Sum-rule bounds on the polarizability of FBeCl

FBeCl is linear, in the order F–Be–Cl along z. It has F–Be = 1.39 Å and Be–Cl = 1.81 Å. Ĥ is the Coulomb Hamiltonian of 6 electrons (24 more are frozen) in 6 orbitals: 9σ² 3π⁴ of Hartree–Fock (RHF) in aug-cc-pVDZ, and the 3 virtual combinations spanning their coupled response to an electric field along z. Its rounded integrals define a finite-basis problem, not the continuum one. Energies are in Eh, with totals counted from E(RHF) = −573.758 Eh. The Fock levels are 9σ −0.558 (89% on Cl), 3π −0.484 (94% on Cl), v₁ 0.178 and v₂ 0.183. Percentages are uncertified weights of orbitals on atoms and, below, of vectors in excitations i → a of the RHF determinant (only the largest are listed).

ψ is the lowest of 55 ¹A₁ states (in C₂v). An excited state n, at ω above it, has strength s = |⟨n|Z|ψ⟩|², where Z sums the electrons' coordinates. Bound α_zz = 2Σs/ω in atomic units, from the sums m_k = Σsωᵏ, which are expectation values in ψ, and a sharp floor under ω. Bounds are rounded outwards. Widths are taken from the printed bounds; other table entries, intermediate steps and diagnostics use unrounded values.

Z takes ψ into 54 excited ¹A₁ states, as 57% 3π → v₁ and 41% 9σ → v₂. The lowest (99% 3π → v₁) has ω ≥ Δ = 0.393. Both ψ and Δ come from an untimed diagonalization, and are then verified. The sums are m₀ = 5.30535, m₁ = 2.76115, m₂ = 1.44821 and m₃ = 0.771843. Putting every ω at Δ gives Unsöld's α_zz ≤ 2m₀/Δ = 10.611/0.393 ≈ 27.0. The mean is a₁ = m₁/m₀ = 0.52045, so by convexity α_zz ≥ 10.611/0.52045 ≈ 20.38. With the variance b₁² = m₂/m₀ − a₁² ≈ 0.00211, the worst case is a 2×2 matrix with elements a₁, b₁ and a* that has one level at Δ. That needs a* = 0.393 + 0.00211/(0.52045 − 0.393) ≈ 0.41, so α_zz ≤ 10.611/(0.52045 − 0.00211/0.4095) ≈ 20.60. From m₃ the true element is a₂ ≈ 1.100, and 10.611/(0.52045 − 0.00211/1.100) ≈ 20.463 is a lower bound again. In general the sums through m_2k fix k Lanczos steps, and α_zz = 2m₀/(a₁ − b₁²/(a₂ − b₂²/…)). As the derivatives of 1/ω alternate in sign, this is too low when cut off after a_k (Gauss), and too high when closed by the a* that puts a pole at Δ (Radau):
k | a_k | b_k | a* | α_zz ≥ | ≤ | width/middle
1 | 0.5204 | 0.04592 | 0.4095 | 20.38 | 20.60 | 1.1%
2 | 1.100 | 0.4772 | 0.7229 | 20.463 | 20.494 | 0.15%
3 | 1.285 | 0.6168 | 1.070 | 20.4776 | 20.4849 | 0.036%
4 | 1.463 | 0.6518 | 1.474 | 20.4822 | 20.4840 | 0.0088%

The 4 steps take 0.4 ms. At k = 2, Gauss puts the rounded strengths 5.273 at 0.517 and 0.033 at 1.103, and Radau 0.214 at 0.393, 5.082 at 0.524 and 0.009 at 1.426. The uncertified spectrum's main lines are 0.323 at 0.433 (65% 3π → v₁) and 4.96 at 0.524 (65% 9σ → v₂). Radau's pole at Δ gives 5.3% of its bound, but that level is dark. The upper side has 33% of the unrounded slack. The oscillator strengths sum to 2m₁ = 5.52, against 6 active electrons.

For comparison, coupled Hartree–Fock with all electrons and all of aug-cc-pVDZ gives α_zz = 28.5 (uncertified). At a frequency ν < 0.393, 2/ω becomes 1/(ω − ν) + 1/(ω + ν). At k = 4, the ν² coefficient of α_zz lies in [77.07, 77.21], and α_zz(ν) in:
ν | k = 1 | k = 2 | k = 4
0.12 | [21.53, 21.83] | [21.626, 21.679] | [21.6565, 21.6608]
0.24 | [25.89, 26.81] | [26.07, 26.29] | [26.173, 26.208]
0.35 | [37.2, 45.5] | [37.7, 40.3] | [38.32, 39.25]